Lower bounds from smaller clusters, for p p p̄ π⁻ π⁻

Five point charges move in continuous three-dimensional space, with H = Σ pᵢ²/2mᵢ + Σᵢ<ⱼ qᵢqⱼ/rᵢⱼ and ħ = 1. Particles 1 to 5 are p, p, p̄, π⁻, π⁻, with charges +1, +1, −1, −1, −1 and masses 8.88, 8.88, 8.88, 1.321, 1.321 in muon masses, so that energies are in muonic hartree. Only Coulomb forces act, and nothing decays. E is the bottom of the spectrum, at zero total momentum, with identical particles symmetric in space. Labels such as 13 name groups of particles. Bound E by splitting H.

Bounds are rounded outwards (lower ones down, upper ones up). Gaps, and percentages of them, come from the printed numbers.

If H is split into pieces, E is at least the sum of their ground energies. An attraction −g/r with kinetic energy νk²/2, where the momentum k is conjugate to the separation, has the ground energy −g²/(2ν). An isolated pair has ν = 1/mᵢ + 1/mⱼ:
attracting pairs | g | ν | energy alone
13, 23 | 1 | 1/8.88 + 1/8.88 | −2.22
14, 15, 24, 25 | 1 | 1/8.88 + 1/1.321 | −0.5750

Drop the repulsions (12, 34, 35, 45) and divide each particle's kinetic energy equally among its attractions. Rounded down, the pairs get ν₁₃ = ν₂₃ = 0.09384; ν₁₄ = ν₁₅ = ν₂₄ = ν₂₅ = 0.4160, so E ≥ −½[2 × 1/0.09384 + 4 × 1/0.4160] ≥ −15.4642. Better, particle 1 gives all to 13; 2 gives all to 23; 3 gives 0.5 to 13 and 0.5 to 23; 4 gives 0.5 to 14 and 0.5 to 24; 5 gives 0.5 to 15 and 0.5 to 25. Then ν₁₃ = ν₂₃ = 0.1689; ν₁₄ = ν₁₅ = ν₂₄ = ν₂₅ = 0.3785, and E ≥ −½[2 × 1/0.1689 + 4 × 1/0.3785] ≥ −11.2047.

At zero total momentum p₁ can be eliminated, and any combination Σcₙpₙ with cⱼ − cᵢ = 1 (and c₁ = 0) is conjugate to the separation of i and j. A semidefinite program picks
k₁₃ = 0.7p₂ + p₃ + 0.483p₄ + 0.483p₅, ν₁₃ = 0.1981
k₁₄ = 0.13p₂ + 0.09p₃ + p₄ + 0.094p₅, ν₁₄ = 0.459
k₁₅ = 0.13p₂ + 0.09p₃ + 0.094p₄ + p₅, ν₁₅ = 0.459
k₂₃ = −0.7p₂ + 0.3p₃ − 0.217p₄ − 0.217p₅, ν₂₃ = 0.1981
k₂₄ = −0.13p₂ − 0.04p₃ + 0.87p₄ − 0.036p₅, ν₂₄ = 0.459
k₂₅ = −0.13p₂ − 0.04p₃ − 0.036p₄ + 0.87p₅, ν₂₅ = 0.459
To three decimals, Σνk² is 0.225p₂² + 0.225p₃² + 0.867p₄² + 0.867p₅² + 0.225p₂·p₃ + 0.225p₂·p₄ + 0.225p₂·p₅ + 0.225p₃·p₄ + 0.225p₃·p₅ + 0.226p₄·p₅, and twice the kinetic energy is 0.225p₂² + 0.225p₃² + 0.87p₄² + 0.87p₅² + 0.225p₂·p₃ + 0.225p₂·p₄ + 0.225p₂·p₅ + 0.225p₃·p₄ + 0.225p₃·p₅ + 0.225p₄·p₅. Unrounded, the latter minus the former is positive semidefinite. So E ≥ −½[2 × 1/0.1981 + 4 × 1/0.459] ≥ −9.4053.

A triple can also keep part of a repulsion. Each takes a positive part of the kinetic form, which fixes its three ν (rounded here, with their shares of the isolated values; the rest of each is spent in triples that lack that pair). Its energy is at least inf (hφ)/φ for its Hamiltonian h and any φ > 0 (Barta). Here log φ is a polynomial of 255 terms in compactified distances, and Bernstein expansions verify the infimum. With optimized shares:
134 (and likewise 135, 234, 235): potential −0.21/r₁₃ − 0.5/r₁₄ + 0.5/r₃₄, with ν₁₃ = 0.04885 (22%), ν₁₄ = 0.27692 (32%), ν₃₄ = 0.09316 (11%). Its pair 14 alone would have −0.4514, and the triple is above −0.45807.
145 (and likewise 245): potential −0.37/r₁₄ − 0.37/r₁₅ + 0.5/r₄₅, with ν₁₄ = 0.2132 (25%), ν₁₅ = 0.2132 (25%), ν₄₅ = 0.2295 (15%). Its pair 14 alone would have −0.3211, and the triple is above −0.32150.
123: potential −0.58/r₁₃ − 0.58/r₂₃ + 0.69/r₁₂, with ν₁₃ = 0.1236 (55%), ν₂₃ = 0.1236 (55%), ν₁₂ = 0.0046 (2.0%). Its pair 13 alone would have −1.361, and the triple is above −1.36854.
124 (and likewise 125): potential −0.13/r₁₄ − 0.13/r₂₄ + 0.155/r₁₂, with ν₁₄ = 0.1042 (12%), ν₂₄ = 0.1042 (12%), ν₁₂ < 0.0001. Its pair 14 alone would have −0.08109, and the triple is above −0.08415.
So E ≥ −4 × 0.45807 − 2 × 0.32150 − 1.36854 − 2 × 0.08415 ≥ −4.0122.

From above, 300 correlated Gaussians give E ≤ −2.9414, in ball arithmetic. Relative to that energy:
pieces | E ≥ | gap | seconds
pairs, equal shares | −15.4642 | 426% | –
pairs, tuned shares | −11.2047 | 281% | –
pairs, mixed momenta | −9.4053 | 220% | 0.02
triples | −4.0122 | 36% | 87
Thus −4.0122 ≤ E ≤ −2.9414, from the row for triples. Triples close 83% of the gap that pairs leave.

The rest is uncertified. The triples' own trial energies add up to −3.9743, so up to about 3.5% of their gap comes from bounding them, and the rest from the splitting. With the repulsions dropped, the best triples would give about −9.14. In the Gaussian state the repulsion is 1.44 (12), 1.33 (34, 35) and 0.365 (45), or 49% of the pairs' gap of 6.4639. Each triple's mean in that state exceeds its bound. The last column is the loss, relative to |E|, of the best splitting without that triple and its copies.
triple | mean | excess, over all copies | loss without it
134 (×4) | −0.34692 | 0.44460 | 47%
145 (×2) | −0.20399 | 0.23502 | 8.6%
123 | −1.28847 | 0.08007 | 42%
124 (×2) | 0.07132 | 0.31094 | 4.4%

The relaxations' optimal ⟨1/r⟩, beside the Gaussian state's:
pairs | coupling | pairs' optimum | triples' optimum | Gaussians
12 | +1 | dropped | 0.39 | 1.44
13, 23 | −1 | 5.05 | 2.6 | 3.05
14, 15, 24, 25 | −1 | 2.18 | 0.87 | 0.729
34, 35 | +1 | dropped | 0.14 | 0.663
45 | +1 | dropped | under 0.02 | 0.365